Forces and potentials from energy bounds for ¹A₁′, ³E₁′ and ¹E₁′ in H₆⁴⁺ (centred pentagon, R = 2 bohr)

Two electrons move in the continuum around fixed nuclei: H(2), H(3), H(4), H(5) and H(6) go round a regular pentagon, at a distance R from H(1) at its centre, where R = 2. In atomic units Ĥ = h₁ + h₂ + 1/r₁₂, with h = −∇²/2 − 1/r_H(1) − 1/r_H(2) − 1/r_H(3) − 1/r_H(4) − 1/r_H(5) − 1/r_H(6). Energies omit the nuclear repulsion, 5·1/2 + 5·1/2.351 + 5·1/3.804 ≈ 5.941. The point group is D5h, with H(1) at (0, 0, 0) and H(2) at (2.00, 0, 0) and the others placed by symmetry. In each of the sectors ¹A₁′ (totally symmetric), ³E₁′ (transforming like x) and ¹E₁′, the levels are E₀ ≤ E₁ ≤ …, with each multiplet counted once. What does an enclosure of E₀ prove about the exact state?

Bounds are rounded outwards (lower ones and ρ down, upper ones up), and the factor 2λ + 2c − s is rounded up. Relative widths come from the printed numbers.

Certified lower bounds on the levels of h include −2.9931 (1a₁′), −2.3977 (1e₁′), −1.9570 (2a₁′) and −1.9135 (1e₂′). Their sums bound the levels of Ĥ, as the repulsion is positive. Bazley's projection, 1/r₁₂ ≥ (Q r₁₂ Q)⁻¹ with Q spanned by the pairs of 30 orbitals, restores part of it:

sector | some low configurations without repulsion | Bazley's E₀ ≥ | Bazley's E₁ ≥
¹A₁′ | (1a₁′)² −5.9862, 1a₁′ 2a₁′ −4.9501, (1e₁′)² −4.7954 | −5.3859 | −4.4501
³E₁′ | 1a₁′ 1e₁′ −5.3908, 1e₁′ 2a₁′ −4.3547, 1e₁′ 1e₂′ −4.3112 | −4.9878 | −3.9990
¹E₁′ | 1a₁′ 1e₁′ −5.3908, 1e₁′ 2a₁′ −4.3547, 1e₁′ 1e₂′ −4.3112 | −4.8421 | −4.0135

A normalized ψ of K correlated Gaussians has λ = ⟨Ĥ⟩ and r = (Ĥ − λ)ψ. Even with half its kinetic energy, h is certified to stay above −3.7. So with T the electrons' kinetic energy and any s > 0, Ĥ + c ≥ (T + s)/2 for c = 7.4 + s/2. Given ρ ≤ E₁ and μ ≥ ⟨r|(Ĥ + c)⁻¹|r⟩, the weighted Temple inequality bounds λ − E₀ by ε = μ(ρ + c)/(ρ − λ). Where Bazley's bound on E₀ is closer, ε is the distance to that. The part χ of ψ orthogonal to the exact state lies above ρ and has ⟨χ|Ĥ − E₀|χ⟩ ≤ ε, so ‖χ‖² ≤ b = ε/(ρ − λ) and ⟨χ|T|χ⟩ ≤ τ = 2ε + (2λ + 2c − s)b. By hydrogen's inequality ⟨χ|1/r|χ⟩ ≤ ‖χ‖‖∇χ‖, its 1/r₁₂ is at most √(bτ), and its Σ1/r over both electrons twice that. For an operator A ≥ 0, √⟨A⟩ obeys the triangle inequality, so the exact mean lies between the two values (√⟨ψ|A|ψ⟩ ± √⟨χ|A|χ⟩)², once the larger is divided by 1 − b. Each step is rounded outwards, with μ covering the rounding of λ, and each ± has one more unit in its last digit for the rounding of the root before it. Each Σ1/r is averaged over equivalent centres.

¹A₁′ has ρ = −4.451, s = 1 and c = 7.9. Some smaller bases give:

K | λ | μ | ε | b | τ | √(T in ψ) ± √τ | exact T
16 | −5.36435 | 0.00231 | 0.00873 | 0.00956 | 0.0565 | 1.078 ± 0.239 | [0.7, 1.8]
32 | −5.36513 | 0.000379 | 0.00143 | 0.00157 | 0.00925 | 1.0791 ± 0.0963 | [0.96, 1.39]
64 | −5.365251 | 3.89×10⁻⁵ | 0.000147 | 0.000161 | 0.000950 | 1.0792 ± 0.0310 | [1.09, 1.24]

At K = 128 (130 s), λ = −5.3652640 and μ = 3.70×10⁻⁶. Rounding up, ε = 0.0000140, b = 0.0000140/0.9142640 = 1.54×10⁻⁵, τ = 2·0.0000140 + 4.07·1.54×10⁻⁵ = 9.07×10⁻⁵ and √(bτ) = 3.74×10⁻⁵.

A | mean in ψ | its root ± √(bound in χ) | exact mean | relative width
T | 1.164634 | 1.07918 ± 0.00954 | [1.144, 1.186] | 3.6%
1/r₁₂ | 0.543919 | 0.73751 ± 0.00613 | [0.534, 0.554] | 3.7%
Σ1/r_H(1) | 1.871592 | 1.36806 ± 0.00866 | [1.847, 1.896] | 2.6%
Σ1/r_H(2) | 1.040445 | 1.02002 ± 0.00866 | [1.022, 1.059] | 3.6%

³E₁′ has ρ = −3.999, s = 1 and c = 7.9. Some smaller bases give:

K | λ | μ | ε | b | τ | √(T in ψ) ± √τ | exact T
16 | −4.9808 | 0.00343 | 0.0070 | 0.00713 | 0.0486 | 1.204 ± 0.222 | [0.9, 2.1]
32 | −4.98194 | 0.000621 | 0.00247 | 0.00252 | 0.0172 | 1.204 ± 0.133 | [1.14, 1.80]
64 | −4.982147 | 7.97×10⁻⁵ | 0.000317 | 0.000323 | 0.00220 | 1.2042 ± 0.0471 | [1.33, 1.57]

At K = 128 (130 s), λ = −4.9821730 and μ = 1.12×10⁻⁵. Rounding up, ε = 0.0000445, b = 0.0000445/0.9831730 = 4.53×10⁻⁵, τ = 2·0.0000445 + 4.84·4.53×10⁻⁵ = 0.000309 and √(bτ) = 0.000119.

A | mean in ψ | its root ± √(bound in χ) | exact mean | relative width
T | 1.45008 | 1.2042 ± 0.0177 | [1.407, 1.494] | 6.0%
1/r₁₂ | 0.38937 | 0.6240 ± 0.0111 | [0.375, 0.404] | 7.4%
Σ1/r_H(1) | 1.54367 | 1.2424 ± 0.0156 | [1.505, 1.583] | 5.1%
Σ1/r_H(2) | 1.05559 | 1.0274 ± 0.0156 | [1.023, 1.088] | 6.2%

¹E₁′ has ρ = −4.014, s = 1 and c = 7.9. Some smaller bases give:

K | λ | μ | ε | b | τ | √(T in ψ) ± √τ | exact T
16 | −4.8178 | 0.00660 | 0.0243 | 0.0303 | 0.206 | 1.211 ± 0.455 | [0.5, 2.9]
32 | −4.82018 | 0.00116 | 0.00560 | 0.00695 | 0.0471 | 1.213 ± 0.219 | [0.9, 2.1]
64 | −4.820579 | 0.000184 | 0.000887 | 0.00110 | 0.00745 | 1.2128 ± 0.0865 | [1.26, 1.70]

At K = 128 (110 s), λ = −4.820642 and μ = 2.37×10⁻⁵. Rounding up, ε = 0.000115, b = 0.000115/0.806642 = 0.000143, τ = 2·0.000115 + 5.16·0.000143 = 0.000968 and √(bτ) = 0.000373.

A | mean in ψ | its root ± √(bound in χ) | exact mean | relative width
T | 1.47102 | 1.2129 ± 0.0313 | [1.39, 1.55] | 11%
1/r₁₂ | 0.51161 | 0.7153 ± 0.0195 | [0.484, 0.541] | 11%
Σ1/r_H(1) | 1.60442 | 1.2667 ± 0.0275 | [1.53, 1.68] | 9.3%
Σ1/r_H(2) | 1.03977 | 1.0197 ± 0.0275 | [0.98, 1.10] | 12%

The total energy E is E₀ ∈ [λ − ε, λ] plus the centres' own [5.9409, 5.9410]. The virial theorem gives the force on a uniform stretch, −R dE/dR = E + ⟨T⟩:

state | E | E + ⟨T⟩ | dE/dR | the frame tends to
¹A₁′ | [0.5756, 0.5758] | [1.7196, 1.7618] | [−0.881, −0.859] | expand
³E₁′ | [0.9586, 0.9589] | [2.3656, 2.4529] | [−1.227, −1.182] | expand
¹E₁′ | [1.1201, 1.1204] | [2.5101, 2.6704] | [−1.336, −1.255] | expand

The exact means are ordered (with overlapping ones in braces) as follows.
T: ¹A₁′ < {¹E₁′, ³E₁′}
1/r₁₂: ³E₁′ < {¹E₁′, ¹A₁′}
Σ1/r_H(1): {³E₁′, ¹E₁′} < ¹A₁′
Σ1/r_H(2): {¹E₁′, ¹A₁′, ³E₁′}